Metropolis dynamics of the antiferromagnetic Ising chain

Each site of an infinite chain has a spin + or −. A configuration's weight has a factor 1/4 for each pair of equal neighbours. Each site flips at the rate min(1, new weight/old weight). Bound the generator's gap Δ in equilibrium.

All bounds are rounded outwards (lower ones down, upper ones up). The percentage width comes from the printed bounds, as does the percentage after “at least”, which is rounded down.

Minus the generator is H = Σhᵢ, where hᵢ flips site i (the dot), and is a projector times the sum g of its two rates:
context | + → − | − → + | g
+·+ | 1 | 1/16 | 17/16
+·− −·+ | 1 | 1 | 2
−·− | 1/16 | 1 | 17/16

Path coupling gives Δ ≥ κ if a one-site difference between two copies always heals faster, by κ, than it spreads. It spreads to a neighbour at the difference of that neighbour's two flip rates. The worst contexts, one for each net rate:
context | healing rate | spreading rates at offsets −1,1 | net
++·−− | 2 | 0, 0 | 2
++·++ | 17/16 | 0, 0 | 17/16
++·+− | 17/16 | 0, 15/16 | 1/8
+−·−+ | 17/16 | 15/16, 15/16 | −13/16
So it fails.

On 2 free sites (in parentheses) between fixed ones, the nonzero blocks of H are
+(++,+−,−+,−−)+ (and 1 more with this spectrum): [[32,−16,−16,0], [−1,17,0,−16], [−1,0,17,−16], [0,−16,−16,32]]/16, eigenvalues 0, 17/16, 2, 49/16
+(++,+−,−+,−−)− (and 1 more with this spectrum): [[32,−16,−16,0], [−16,32,0,−16], [−1,0,2,−1], [0,−16,−16,32]]/16, characteristic polynomial x(x − 2)(8x² − 33x + 19), eigenvalues 0, (33 − √481)/16, 2, (33 + √481)/16

On 3 free sites, the nonzero blocks of H are
+(+++,++−,+−+,+−−,−++,−+−,−−+,−−−)+ (and 1 more with this spectrum): [[48,−16,−16,0,−16,0,0,0], [−1,33,0,−16,0,−16,0,0], [−1,0,33,−16,0,0,−16,0], [0,−16,−16,48,0,0,0,−16], [−1,0,0,0,33,−16,−16,0], [0,−1,0,0,−1,3,0,−1], [0,0,−16,0,−16,0,48,−16], [0,0,0,−16,0,−16,−16,48]]/16, eigenvalues 0, 0.514, (81 − √1249)/32, 2.08, 2.54, …
+(+++,++−,+−+,+−−,−++,−+−,−−+,−−−)− (and 1 more with this spectrum): [[48,−16,−16,0,−16,0,0,0], [−16,48,0,−16,0,−16,0,0], [−1,0,18,−1,0,0,−16,0], [0,−16,−16,48,0,0,0,−16], [−1,0,0,0,33,−16,−16,0], [0,−1,0,0,−16,18,0,−1], [0,0,−16,0,−16,0,33,−1], [0,0,0,−16,0,−16,−16,48]]/16, characteristic polynomial x(8x − 17)(16x² − 81x + 83)(128x⁴ − 1432x³ + 5449x² − 7973x + 3333), eigenvalues 0, 0.683, (81 − √1249)/32, 17/8, 2.34, …

A short certificate, checked exactly, is M = {h₁,h₂} + ΣᵢΣ_P aᵢ(P) g(P) Pᵢ ≥ 0, where h = Σg(P) P, with one projector P for each context:
context | g | a₁, a₂ | g − Σa
+·+, −·− | 17/16 | 0.46, 0.46 | 0.1425
+·−, −·+ | 2 | 0.95, 0.91 | 0.14
The anticommutators have total weight 1 at distance 1, as in H², and farther terms commute and have products ≥ 0. So the translates of M add up to at most H² − 0.14H, and Δ ≥ 0.14.

The transfer matrix on +, − is [[1,4], [4,1]]/4. From (4x + 3)(4x − 5) = 0 its top eigenvalue is 5/4, with eigenvector (1, 1). So P(++) = 1/10, P(+−) = 2/5, P(−+) = 2/5, P(−−) = 1/10.

Upper bounds. A test function Σₓe^(ikx)uₓ gives Δ ≤ f/S, its Dirichlet form over its variance, per site. Below, [w] is 1 where the string w occurs and 0 elsewhere. For u = spin at k = π, f sums probability × rate × |change|² over one direction of each move that contributes: +(−→+)+ 8/25 × 1/16 × 4; +(−→+)− 2/25 × 1 × 4; −(−→+) 1/10 × 1 × 4. S is the Fourier sum of the covariances at all distances, and both come from unrounded values. The best few distinct bounds from each length of string, with k the best multiple of π/2 or π/3 for each u:
u | mean | covariance at distance 0, 1, … | k | S | f | Δ ≤
spin | 0 | 1, −3/5, 9/25 | π | 4 | 4/5 | 1/5
[++] | 1/10 | 9/100, 1/100, −3/500 | 2π/3 | 44/475 | 9/50 | 171/88
[+−] | 2/5 | 6/25, −4/25, 12/125 | π | 26/25 | 9/25 | 9/26
[++−] | 2/25 | 46/625, −4/625, −4/625 | 2π/3 | 222/2375 | 249/1250 | 2.14
[+−+] | 8/25 | 136/625, −64/625, 64/625 | π | 584/625 | 257/1250 | 0.221
[+−+−] | 32/125 | 0.190, −0.0655, 0.0983, −0.0655 | π | 0.8458 | 0.2665 | 0.316
Optimizing u on 2, 3, 4, 7, 9 sites (2, 4, 8, 64, 256 parameters, 0.7 s) gives Δ ≤ 1/5, 0.1939, 0.1924, 0.1918, 0.1918 at k = π.

Lower bounds. Let εₘ be the least nonzero level of m consecutive terms with the worst fixed boundary. Terms more than 1 apart commute, so their products are ≥ 0, and ‖h‖ ≤ 2. Squaring the block and adding its translates, as Knabe did, then gives Δ ≥ (mεₘ − 2)/(m − 1). Gosset and Mozgunov's weights j(m + 1 − j) on the terms give (75/77)(ε₈ − 2/15) at m = 8. More flexibly, a semidefinite program makes Σᵢⱼhᵢhⱼ/(m − |i − j|) − γΣhᵢ/m + Y⊗1 − 1⊗Y ≥ 0 on the block, where Y acts on the excited states of m − 1 terms, within each class of strings that they connect. Over all translates Y cancels and only distant products are missing, so H² ≥ γH and Δ ≥ γ.
m | largest matrix | εₘ ≥ | that boundary | Knabe | Gosset–Mozgunov | unknowns in Y | γ | seconds
2 | 4 | 0.6917 | +…− | none | none | 4 | 0.148 | 0.02
3 | 8 | 0.5135 | +…+ | none | none | 24 | 0.172 | 0.03
4 | 16 | 0.4157 | +…− | none | 0.0186 | 112 | 0.1825 | 0.04
5 | 32 | 0.3565 | +…+ | none | 0.0774 | 480 | 0.1872 | 0.1
6 | 64 | 0.3180 | +…− | none | 0.107 | 1984 | 0.1895 | 4
7 | 128 | 0.2916 | +…+ | 0.00686 | 0.124 | 8064 | 0.1906 | 94
8 | 256 | 0.2725 | +…− | 9/350 | 0.135 | – | not run | 0.1

What mattered at m = 6. Each version of that inequality is limited by a worst block state (uncertified), whose products at distance 0, 1, … add up to about the best γ, in units of its energy. With Y = 0 it has 6, 17, 27, 27, 17, 6% of its energy on successive terms (averaged over degenerate states), whereas Y forces equal shares.
version | % of its energy in the leading contexts | products by distance | γ
Y = 0 | +·−: 37, −·+: 37, +·+: 13, −·−: 13 | 1.7640, −1.7136, 0.0128, 0.0026, 0.0004, ≈0 | 0.0661
no products beyond distance 1 | +·−: 26, −·+: 26, +·+: 24, −·−: 24 | 1.558, −1.392 | 0.165
full | +·−: 32, −·+: 32, +·+: 18, −·−: 18 | 1.655, −1.481, 0.011, 0.003, 0.001, 0.001 | 0.1895

So 0.1906 ≤ Δ ≤ 0.1918, a width of 0.63% of the upper bound. The level ε₈ exceeds Δ by at least 42%.